The quadrupole moment Θ_xx of HSCl from energy bounds alone

HSCl lies in the yz plane, with z pointing from S to Cl and H on the +y side. It has S–H = 1.36 Å, S–Cl = 2.09 Å and ∠HSCl = 95°. Ĥ is the Coulomb Hamiltonian of 8 electrons (26 more are frozen) in 8 orbitals: 12a′² 3a″² 13a′² 4a″² of Hartree–Fock (RHF) in cc-pVDZ, and the span of their 4 most occupied MP2 natural virtuals. Its rounded integrals define a finite-basis problem, not the continuum one. Energies are in mEh, with totals counted from E(RHF) = −857.599 Eh. The Fock levels are 12a′ −526 (55% on Cl), 3a″ −512 (74% on Cl), 13a′ −457 (77% on Cl), 4a″ −384 (72% on S), 14a′ 169 (60% on S), 5a″ 710, 15a′ 907 and 6a″ 975. Percentages are uncertified weights of orbitals on atoms and, below, of vectors in excitations i → a of the RHF determinant (only the largest are listed).

ψ is the lowest of 900 ¹A′ states (in Cs), and A is the quadrupole moment Θ_xx, ½Σq(3x² − r²) over all charges q, about the centre of nuclear charge (in ea₀²). Operators are projected on these states. Enclose ⟨A⟩ in ψ from the concavity of the lowest energy of Ĥ + λA, using a sharp floor under the second level and these trial states, found anew at each λ in fixed orbitals: Ritz vectors in the Hartree–Fock determinant's Krylov spaces. Bounds are rounded outwards. Widths are taken from the printed bounds; other table entries, intermediate steps and diagnostics use unrounded values.

As exceptions, the worked example's bounds on ⟨A⟩, its δ, each λ* and ratios quoted in the text come from the printed numbers. The Ritz bound U is rounded up, and Temple's L down.

Shell by shell, RHF gives −16.205 (nuclei and frozen electrons) + 2×3.114 (12a′) − 2×0.108 (3a″) + 2×3.230 (13a′) + 2×0.469 (4a″) ≈ −2.80. A's spectrum lies between A₋ = −12.6 and A₊ = 7.7. With ψ as a trial state, the lowest ¹A′ level of Ĥ + λ(A + 2.8) obeys E₀(λ) ≤ E₀(0) + λ(⟨A⟩ + 2.8). So ⟨A⟩ is enclosed by a Ritz bound U ≥ E₀(0) and Temple's L = E − σ²/(β − E) ≤ E₀(±λ), where E and σ are a trial state's mean energy and spread. β is the second level (at λ = 0, 90% 13a′ → 14a′) rounded down, and is proved by an untimed Cholesky factorization after lifting the lowest state. λ is in mEh per ea₀².

Krylov 6 (6 functions) has U = −50.890. At λ = 5, L = −51.3282 − 8.3602²/(257 + 51.3282) ≈ −51.555, so ⟨A⟩ ≥ −2.8 + (−51.555 + 50.890)/5 ≈ −2.94. At λ = −5, L = −50.8753 − 8.3730²/(263 + 50.8753) ≈ −51.099, so ⟨A⟩ ≤ −2.8 + (−50.890 + 51.099)/5 ≈ −2.75.
λ | E | σ | β | L | ⟨A⟩
−20 | −53.425 | 9.10 | 267 | −53.684 | ≤ −2.66
−10 | −51.289 | 8.52 | 265 | −51.519 | ≤ −2.73
−5 | −50.875 | 8.37 | 263 | −51.099 | ≤ −2.75
−2 | −50.833 | 8.33 | 261 | −51.056 | ≤ −2.71
−1 | −50.853 | 8.32 | 261 | −51.076 | ≤ −2.61
0 | −50.891 | 8.32 | 260 | −51.114 | –
1 | −50.944 | 8.32 | 260 | −51.168 | ≥ −3.08
2 | −51.015 | 8.33 | 259 | −51.239 | ≥ −2.98
5 | −51.328 | 8.36 | 257 | −51.555 | ≥ −2.94
10 | −52.182 | 8.49 | 254 | −52.418 | ≥ −2.96
20 | −55.112 | 9.04 | 246 | −55.384 | ≥ −3.03

Summed over excited states, the uncertified curvature −E₀″(0) is χ = 2×0.745²/839 (86% 4a″ → 5a″) + 2×2.17²/925 (82% 3a″ → 5a″) + 2×0.987²/1105 (47% 12a′ → 15a′) + 2×0.846²/1194 (49% 3a″ → 6a″) + … ≈ 0.0170. If the uncertainty δ = U − L(0) = 0.224 and χ stayed constant, ±λ would give a width of 2δ/λ + χλ, which is least, 0.17, at λ* = √(0.448/0.0170) ≈ 5.1. Of the actual 0.19, rounding aside, about 49% comes from curvature, 43% from the errors of L and the rest from the error of U.

For each trial space, trying round λ in a range set by λ*, the excitation gap and A's spread, and with the width in units of 0.0492, the distance from RHF's −2.7964 to the uncertified true −2.8456:
trial | dimension | ms each | δ | λ* | best λ tried | lower | upper | width
RHF | 1 | <0.1 | 360 | 210 | ±50 | A₋ | A₊ | 410
Krylov 2 | 2 | 2 | 27 | 56 | 50, −20 | −4.4 | −1.2 | 65
Krylov 4 | 4 | 3 | 1.8 | 15 | 20, −10 | −3.12 | −2.58 | 11
Krylov 6 | 6 | 5 | 0.22 | 5.1 | ±5 | −2.94 | −2.75 | 3.9
Krylov 8 | 8 | 6 | 0.032 | 1.9 | ±2 | −2.879 | −2.812 | 1.4
Krylov 12 | 12 | 9 | 0.0013 | 0.39 | ±0.5 | −2.853 | −2.838 | 0.30
Krylov 16 | 16 | 12 | 8.6×10⁻⁵ | 0.10 | ±0.1 | −2.8474 | −2.8439 | 0.071

From Krylov 6 to Krylov 16, δ shrinks 2600-fold and the width 54-fold. The RHF value, −2.79643, is first excluded by Krylov 8, and Krylov 16 proves that correlation in this space lowers ⟨A⟩ by 0.0474 to 0.0510 ea₀². ⟨A⟩ is negative, as Krylov 2 is the first to prove. Of the uncertified shift, −0.0492, changes of occupation (chiefly 12a′ −0.028, 13a′ −0.012, 4a″ −0.013, 14a′ +0.032 and 15a′ +0.011) supply 0.0012. The other −0.0504 is off-diagonal, A_pq times the density matrix, with its largest terms from 3a″–5a″ (2×1.86×(−0.0108) ≈ −0.040) and 12a′–15a′ (2×0.801×0.00380 ≈ 0.0061).

Varying ∠HSCl, with new orbitals, Krylov 16 gives:
∠HSCl | RHF value | β − U | δ | λ | lower | upper
90° | −2.75 | 306 | 8.0×10⁻⁵ | ±0.1 | −2.8019 | −2.7985
95° | −2.796 | 311 | 8.6×10⁻⁵ | ±0.1 | −2.8474 | −2.8439
120° | −3.025 | 320 | 8.2×10⁻⁵ | ±0.1 | −3.0655 | −3.0622

So ⟨A⟩ falls at each step from 90° to 120°.